A conformal image of the disc, of degree 13 and with twofold symmetry

The region is the image of |z| < 1 under f = z + z³/3 + z⁵/5 + 2z⁷/21 + 2z⁹/27 + z¹¹/33 + z¹³/39. Bound the lowest eigenvalue λ of the continuum −∇² with a hard wall.

Bounds are rounded outwards (lower ones down, upper ones up). Gaps and percentages come from the printed bounds.

Here f′ = 1 + z² + z⁴ + 2z⁶/3 + 2z⁸/3 + z¹⁰/3 + z¹²/3. As (1 − z²)f′ = 1 − z⁶/3 − z¹⁰/3 − z¹⁴/3 has a positive real part, f is close-to-convex and so one-to-one (Kaplan). Pulled back to the disc, with z = r exp(iθ), the problem is −∇²ψ = λ|f′|²ψ. The area is π(1 + 1/3 + 1/5 + 4/63 + 4/81 + 1/99 + 1/117) ≤ 1.66486π, so with j = 2.4048255…, Faber–Krahn gives λ ≥ j²/1.66486 ≥ 3.473. The trial state 1 − r² gives λ ≤ 1/(1/6 + 1/60 + 1/210 + 1/1134 + 2/4455 + 1/15444 + 1/24570) ≤ 5.277. The torsion function solves −∇²w₁ = |f′|² term by term:

source | term of w₁ | ∫source×w₁/π
1 | (1 − r²)/4 | 0.157748
r⁴ | (1 − r⁶)/36 | 0.028523
r⁸ | (1 − r¹⁰)/100 | 0.011913
4r¹²/9 | (1 − r¹⁴)/441 | 0.002914
4r¹⁶/9 | (1 − r¹⁸)/729 | 0.001848
r²⁰/9 | (1 − r²²)/4356 | 0.000319
r²⁴/9 | (1 − r²⁶)/6084 | 0.000234
2r² × cos 2θ | (r² − r⁴)/6 × cos 2θ | 0.022634
2r⁶ × cos 2θ | (r² − r⁸)/30 × cos 2θ | 0.009617
4r¹⁰/3 × cos 2θ | (r² − r¹²)/105 × cos 2θ | 0.003565
8r¹⁴/9 × cos 2θ | 2(r² − r¹⁶)/567 × cos 2θ | 0.001517
4r¹⁸/9 × cos 2θ | (r² − r²⁰)/891 × cos 2θ | 0.000527
2r²²/9 × cos 2θ | (r² − r²⁴)/2574 × cos 2θ | 0.000194
2r⁴ × cos 4θ | (r⁴ − r⁶)/10 × cos 4θ | 0.005555
4r⁸/3 × cos 4θ | (r⁴ − r¹⁰)/63 × cos 4θ | 0.002058
4r¹²/3 × cos 4θ | (r⁴ − r¹⁴)/135 × cos 4θ | 0.001313
4r¹⁶/9 × cos 4θ | (r⁴ − r¹⁸)/693 × cos 4θ | 0.000304
4r²⁰/9 × cos 4θ | (r⁴ − r²²)/1053 × cos 4θ | 0.000223
4r⁶/3 × cos 6θ | (r⁶ − r⁸)/21 × cos 6θ | 0.001098
4r¹⁰/3 × cos 6θ | (r⁶ − r¹²)/81 × cos 6θ | 0.000701
2r¹⁴/3 × cos 6θ | (r⁶ − r¹⁶)/330 × cos 6θ | 0.000244
4r¹⁸/9 × cos 6θ | (r⁶ − r²⁰)/819 × cos 6θ | 0.000119
4r⁸/3 × cos 8θ | (r⁸ − r¹⁰)/27 × cos 8θ | 0.000436
2r¹²/3 × cos 8θ | (r⁸ − r¹⁴)/198 × cos 8θ | 0.000151
2r¹⁶/3 × cos 8θ | (r⁸ − r¹⁸)/390 × cos 8θ | 0.000110
2r¹⁰/3 × cos 10θ | (r¹⁰ − r¹²)/66 × cos 10θ | 0.000066
2r¹⁴/3 × cos 10θ | (r¹⁰ − r¹⁶)/234 × cos 10θ | 0.000048
2r¹²/3 × cos 12θ | (r¹² − r¹⁴)/78 × cos 12θ | 0.000023

The last column adds up to m₁ ≤ 0.25401. The disc with the same torsional rigidity πm₁ has a lower level (Kohler-Jobin), so λ ≥ j²/√(8m₁) ≥ 4.0569. Iterate −∇²wₙ₊₁ = |f′|²wₙ exactly, with mₙ = ∫|f′|²wₙ/π and m₀ = area/π. Then wₙ has the energy m₂ₙ₋₁/m₂ₙ, an upper bound, and the variance m₂ₙ₋₂/m₂ₙ − (m₂ₙ₋₁/m₂ₙ)². From below, Payne–Rayner's (∫ψ)² ≥ (4π/λ)∫ψ² gives λ²ⁿ⁺¹ ≥ 4/m₂ₙ, and Temple can use λ₂ ≥ 6.94, twice Faber–Krahn's bound (Krahn–Szegő).

n | m₂ₙ₋₁ | m₂ₙ | variance | Payne–Rayner | Temple | upper | Temple's gap/upper | time so far
1 | 0.254003 | 0.0509852 | 7.834 | 4.2809 | 0.980 | 4.982 | 80% | 8 ms
2 | 0.0105841 | 0.00221511 | 0.186 | 4.4805 | 4.692 | 4.779 | 1.8% | 60 ms
3 | 0.000464827 | 9.76384×10⁻⁵ | 0.023 | 4.5595 | 4.750 | 4.761 | 0.23% | 0.2 s

The best mixtures of the first two, three and four iterates put λ in [4.712, 4.767], [4.7558, 4.7577] and [4.757553, 4.757561]. Against the last upper bound, Faber–Krahn is 27% too low, and Kohler-Jobin 15%.